Quantum bond vibrations in a C₂₀H₁₄⁻ skeleton with one five-membered ring, one six-membered ring, one seven-membered ring and one eight-membered ring

In a Su–Schrieffer–Heeger model without Coulomb terms, 21 π electrons in all, each of spin ½, move on 20 carbon atoms, bonded along 1–2–3–4–5–6–7–8–2, 1–20–19–3, 5–12–13–14–15–16–17–18–11–12, 6–9–10–11. The one-electron matrix h has −t on each of the 23 bonds, and each t is the coordinate of its own untruncated oscillator, with the potential (t − 1)²/κ and the quantum ω. In units of an unstrained bond's hopping, κ = 0.8 and ω = 0.05. Enclose the ground energy E, counted from the free oscillators' zero-point energy.

Bounds are rounded outwards (lower ones down, upper ones up), and both terms of a bond's energy are rounded so as to lower it. The tables' gaps come from the printed numbers.

At t = 1, det(x + h) = x²⁰ − 23x¹⁸ + 221x¹⁶ − 2x¹⁵ − 1158x¹⁴ + 30x¹³ + 3619x¹² − 174x¹¹ − 6917x¹⁰ + 498x⁹ + 7944x⁸ − 736x⁷ − 5139x⁶ + 528x⁵ + 1623x⁴ − 150x³ − 179x² + 10x + 1. The occupied Hückel levels are −2.461, −2.201, −1.846, −1.567, −1.539, −1.260, −1.114, −0.825, −0.492, −0.109, 0.053, the last singly, which before rounding give −26.774. A Lewis structure that doubles 1–20, 2–8, 3–19, 4–5, 6–7, 9–10, 11–18, 12–13, 14–15, at t = 1.8, gives E ≤ −9·2.8 = −25.2.

At any geometry the electrons' energy is at least −tr|X| + μ, with X = h − μ, and tr|X| ≤ tr(A + XA⁻¹X)/2 for every matrix A > 0. That is quadratic in the t's, so H lies above a set of softened harmonic oscillators. For μ = 0 and a diagonal A, each atom adds −A/2. A bond gains −ct², with c the mean of 1/A on its two atoms, and its ground energy is −c/(1 − κc) + (ω/2)(√(1 − κc) − 1).
A = 2.3, as in McClelland's bound, gives E ≥ −20·1.15 − 23(0.6667 + 0.0049) = −38.4468. Better, take A = 2.2 on the 14 atoms with two bonds and 2.6 on the six atoms with three bonds:
nine bonds of type 2–2: c = 5/11, 1 − κc = 7/11, energy −0.7143 − 0.0051
ten bonds of type 2–3: c = 60/143, 1 − κc = 95/143, energy −0.6316 − 0.0047
four bonds of type 3–3: c = 5/13, 1 − κc = 9/13, energy −0.5556 − 0.0042
So E ≥ −(14·2.2 + 6·2.6)/2 − 9·0.7194 − 10·0.6363 − 4·0.5598 = −38.2768.

From above, relaxing the bonds to t = 1 + κp, with p the bond order, moves the levels to −3.55, −3.19, −2.73, −2.33, −2.28, −1.89, −1.67, −1.18, −0.79, −0.35, 0.24, at an elastic cost of 6.484. From the unrounded levels, that determinant gives E ≤ −33.199, and mixing in states with one phonon and one electron–hole pair gives E ≤ −33.247 (50 ms). The tables give upper minus lower bound relative to the upper bound's gain over Hückel, here 6.473. The choice A = |X|, with μ at the Fermi level, makes the inequality exact at one geometry, but here μ lies on the half-filled level, so |X| is singular. The first two rows are worked above, and the last bound is a separate certificate with a full matrix A.
A | E ≥ | gap
a number | −38.4468 | 80%
by number of bonds | −38.2768 | 78%
optimized (0.4 s) | −33.603 | 5.5%

The optimized A leaves frequencies of 0.06 to 0.83 times ω. Against the determinant it loses 0.404, 42% of that in the potential's minimum and 58% in zero-point energy, while the phonon admixture gains 0.048. Uncertified:
bonds | relaxed t | mean t in the lower bound
1–2 | 1.52 | 1.51
1–20 | 1.49 | 1.49
2–3 | 1.33 | 1.33
2–8 | 1.39 | 1.39
3–4 | 1.49 | 1.48
3–19 | 1.44 | 1.44
4–5 | 1.47 | 1.47
5–6, 6–7 | 1.38 | 1.38
5–12 | 1.42 | 1.40
6–9 | 1.50 | 1.48
7–8 | 1.62 | 1.62
9–10 | 1.52 | 1.53
10–11 | 1.52 | 1.49
11–12 | 1.41 | 1.40
11–18 | 1.30 | 1.34
12–13 | 1.37 | 1.39
13–14 | 1.61 | 1.57
14–15 | 1.37 | 1.40
15–16 | 1.62 | 1.57
16–17 | 1.35 | 1.39
17–18 | 1.65 | 1.61
19–20 | 1.55 | 1.55

one change | range of relaxed t | E ≥, optimized A | E ≤ | gap
ω = 0.03 | as above | −33.509 | −33.228 | 4.4%
ω = 0.3 | as above | −34.631 | −33.442 | 18%
ω = 0.5 | as above | −35.343 | −33.565 | 26%
ω = 1 | as above | −36.931 | −33.806 | 44%
κ = 0.1 | 1.04 to 1.07 | −27.657 | −27.580 | 9.6%
κ = 0.2 | 1.08 to 1.15 | −28.509 | −28.387 | 7.6%
κ = 0.3 | 1.13 to 1.23 | −29.357 | −29.194 | 6.7%
κ = 1.2 | 1.38 to 2.05 | −37.060 | −36.526 | 5.5%
κ = 1.5 | 1.41 to 2.36 | −39.711 | −39.025 | 5.6%